A sum of squares for two coupled anharmonic coordinates

(a) A particle in two dimensions has H = −∇² + V with V = 9x⁴ + x³y/4 + x²y²/2 − 2x² + y²/4 (ħ²/2m = 1). E₀ is its lowest energy. Enclose E₀ between a sum of squares and a Gaussian.
(b) As in (a), with V = 9x⁴ + x³y/4 + 4x²y² − 2x² + y²/4.
(c) As in (a), with V = 9x⁴ + x³y/4 + 9x²y² − 2x² + y²/4.

Bounds are rounded outwards (lower ones down, upper ones up). Gaps and percentages come from the rounded numbers as printed.

(a) For any real vector field W, H = ΣAᵢ†Aᵢ + U with Aᵢ = ∂ᵢ + Wᵢ and U = V + div W − |W|². So E₀ ≥ min U.

W = (x/2, y/2) has div W = 1 and |W|² = x²/4 + y²/4, so
  U = 9x⁴ + x³y/4 + x²y²/2 − 9x²/4 + 1
    = 9(x² + xy/72 − 1/8)² + (287/576)(xy + 9/287)² + 493/574
and E₀ ≥ 493/574 > 0.85.

W = (2x, y/2) has div W = 5/2 and |W|² = 4x² + y²/4, so
  U = 9x⁴ + x³y/4 + x²y²/2 − 6x² + 5/2
    = 9(x² + xy/72 − 1/3)² + (287/576)(xy + 24/287)² + 859/574
and E₀ ≥ 859/574 > 1.49.

Upper bound. Let ψ² be Gaussian with covariance C = [[α, κ], [κ, β]] and mean 0, so that its kinetic energy is tr C⁻¹/4. Here ⟨V⟩ = 27α² + 3ακ/4 + αβ/2 + κ² − 2α + β/4. With α = 1/5, β = 4/5 and κ = 0, E₀ ≤ (5/4 + 5/16) + (27/25 + 2/25 − 2/5 + 1/5) = 1009/400 < 2.53.

So 1.49 ≤ E₀ ≤ 2.53, a gap of 41% of the zero-point energy (2.54). Numerically (uncertified) E₀ ≈ 2.426. On the same scale the lower bounds 0.85 and 1.49 miss it by 62% and 37%, and the upper by 4.1%.

(b) W = (x/2, y/2) has div W = 1 and |W|² = x²/4 + y²/4, so
  U = 9x⁴ + x³y/4 + 4x²y² − 9x²/4 + 1
    = 9(x² + xy/72 − 1/8)² + (2303/576)(xy + 9/2303)² + 1979/2303
and E₀ ≥ 1979/2303 > 0.85.

W = (2x, y/2) has div W = 5/2 and |W|² = 4x² + y²/4, so
  U = 9x⁴ + x³y/4 + 4x²y² − 6x² + 5/2
    = 9(x² + xy/72 − 1/3)² + (2303/576)(xy + 24/2303)² + 6907/4606
and E₀ ≥ 6907/4606 > 1.49.

Upper bound. Here ⟨V⟩ = 27α² + 3ακ/4 + 4αβ + 8κ² − 2α + β/4. With α = 1/6, β = 1/2 and κ = 0, E₀ ≤ (3/2 + 1/2) + (3/4 + 1/3 − 1/3 + 1/8) = 23/8 < 2.88.

So 1.49 ≤ E₀ ≤ 2.88, a gap of 48% of the zero-point energy (2.92). Numerically (uncertified) E₀ ≈ 2.808. On the same scale the lower bounds 0.85 and 1.49 miss it by 67% and 45%, and the upper by 2.5%.

(c) W = (x/2, y/2) has div W = 1 and |W|² = x²/4 + y²/4, so
  U = 9x⁴ + x³y/4 + 9x²y² − 9x²/4 + 1
    = 9(x² + xy/72 − 1/8)² + (5183/576)(xy + 9/5183)² + 4454/5183
and E₀ ≥ 4454/5183 > 0.85.

W = (2x, y/2) has div W = 5/2 and |W|² = 4x² + y²/4, so
  U = 9x⁴ + x³y/4 + 9x²y² − 6x² + 5/2
    = 9(x² + xy/72 − 73/216)² + (5183/576)(xy + 1/213)² + x²/12 + 209/142
and E₀ ≥ 209/142 > 1.47.

Upper bound. Here ⟨V⟩ = 27α² + 3ακ/4 + 9αβ + 18κ² − 2α + β/4. With α = 1/6, β = 1/3 and κ = 0, E₀ ≤ (3/2 + 3/4) + (3/4 + 1/2 − 1/3 + 1/12) = 13/4 = 3.25.

So 1.47 ≤ E₀ ≤ 3.25, a gap of 55% of the zero-point energy (3.26). Numerically (uncertified) E₀ ≈ 3.149. On the same scale the lower bounds 0.85 and 1.47 miss it by 71% and 52%, and the upper by 3.1%.